The third electron miniband of a nonpolar GaN/AlGaN superlattice with six layers in 4.8 nm

At zero in-plane momentum, an electron's envelope u(z) has H = −(d/dz) p (d/dz) + V, with p = (38.1/m) meV nm² for a relative mass m. These model layers repeat without end:

layer | material | d (nm) | V (meV) | m
1 | Al0.5Ga0.5N | 0.5 | 850 | 0.26
2 | GaN | 1 | 0 | 0.2
3 | Al0.25Ga0.75N | 0.5 | 400 | 0.23
4 | GaN | 0.8 | 0 | 0.2
5 | Al0.5Ga0.5N | 0.8 | 850 | 0.26
6 | GaN | 1.2 | 0 | 0.2

Enclose miniband 3 for all Bloch vectors, in meV.

All bounds are rounded outwards (lower ones down, upper ones up). Widths, gaps and percentages come from the printed bounds.

A free (Neumann) cut lets u jump, so it can only lower the levels. A hard (Dirichlet) one forces u = 0, and can only raise them. Neither leaves any dependence on the Bloch vector. Cutting all six interfaces leaves boxes with levels V + p(jπ/d)², from j = 0 if free and j = 1 if hard. Here p ≈ 146.538, 190.50, 165.652, 190.50, 146.538, 190.50 and pπ²/d² ≈ 5785.1, 1880.2, 6539.7, 2937.7, 2259.8, 1305.7. Rounded outwards, the free levels start 0, 0, 0, 400 and the hard ones 1306, 1881, 2938, 3110.

Cutting through the middles of layers 1, 3 and 5 leaves three wells.

between layers | lowest free levels ≥ | lowest hard levels ≤
1 and 3 | 180.0, 1202.7 | 776.2, 3175.4
3 and 5 | 247.6, 1385.3 | 876.5, 3556.2
5 and 1 | 238.3, 1056.8 | 530.0, 2159.0

Sorted, these put miniband 3 in [247.6, 876.5] and miniband 4 above 1056.8, which proves a gap between them.

Each level is certified by a count. A layer's solution with end values u and w gives ⟨H − E⟩ = a(u² + w²) − 2buw, where q = √(|E − V|/p), a = pq cot qd and b = pq/sin qd (hyperbolic if E < V). Adding these forms gives an exact Schur complement, a cyclic matrix in which neighbouring interfaces couple by −b (the last by +b if u is antiperiodic). So the levels below E number Σ ⌊qd/π⌋, over layers with E > V, plus that matrix's negative pivots (Wittrick–Williams).

By Floquet theory the bottom of miniband 3 is the third periodic level. At E = 607.9, with p and q unrounded in the later columns:

layer | E − V | q | qd | a | b
1 | −242.1 | 1.2854 | 0.643 | 332.358 | 273.833
2 | 607.9 | 1.7864 | 1.786 | −74.514 | 348.364
3 | 207.9 | 1.1203 | 0.560 | 295.907 | 349.285
4 | 607.9 | 1.7864 | 1.429 | 48.549 | 343.747
5 | −242.1 | 1.2854 | 1.028 | 243.597 | 154.475
6 | 607.9 | 1.7864 | 2.144 | −219.485 | 404.943

From the interface before layer 1, the diagonal is 112.873, 257.844, 221.393, 344.456, 292.146, 24.112 and the corner entry −404.943. These rounded entries have pivots 113, −406, 520, 110, −784, 0.64, of the same signs as the exact ones, so the count is 0 + 2 = 2 and the bottom is above 607.9.

The top of miniband 3 is the third antiperiodic level. At E = 732.8:

layer | E − V | q | qd | a | b
1 | −117.2 | 0.8943 | 0.447 | 312.355 | 283.533
2 | 732.8 | 1.9613 | 1.961 | −153.804 | 404.047
3 | 332.8 | 1.4174 | 0.709 | 273.887 | 360.753
4 | 732.8 | 1.9613 | 1.569 | 0.655 | 373.629
5 | −117.2 | 0.8943 | 0.715 | 213.409 | 168.432
6 | 732.8 | 1.9613 | 2.354 | −371.670 | 527.008

From the interface before layer 1, the diagonal is −59.315, 158.551, 120.083, 274.542, 214.064, −158.261 and the corner entry 527.008. These rounded entries have pivots −59.3, 1514, 12.2, −10354, 228, −0.91, of the same signs as the exact ones, so the count is 0 + 3 = 3 and the top is below 732.8.

Bisecting on the same count gives the levels for each choice of cut:

cut at | bottom ≥ | top ≤ | excess over the last row's width | time
every interface | 0 | 2938 | 2254% | –
every barrier | 247.6 | 876.5 | 404% | 0.4 s
middle of layer 1 only | 570 | 759 | 51% | 89 ms on average
middle of layer 2 only | 540 | 1180 | 413% | –
middle of layer 3 only | 420 | 749 | 164% | –
middle of layer 4 only | 540 | 1182 | 414% | –
middle of layer 5 only | 590 | 750 | 28% | –
middle of layer 6 only | 421 | 1179 | 507% | –
no cut | 607.96 | 732.75 | – | 78 ms

The free cut in layer 3 loses about 188 at the bottom. Adding γu² just after it and subtracting γu² just before it changes nothing in the uncut crystal, but makes the bound 598.46 at γ = 1200, 607.96 at γ = 2400 and 605.15 at γ = 4700 meV nm. These γ are chosen from the uncut crystal's edge state, as about half, once and twice its p(du/dz)/u ≈ 2369 there.

With no cut, the bottom is also at most 607.97 and the top at least 732.74, so the width lies in [124.77, 124.79]. Miniband 2 ends in [420.70, 420.71], so the gap below lies in [187.25, 187.27]. Miniband 4 starts in [1181.47, 1181.48], so the gap above lies in [448.72, 448.74].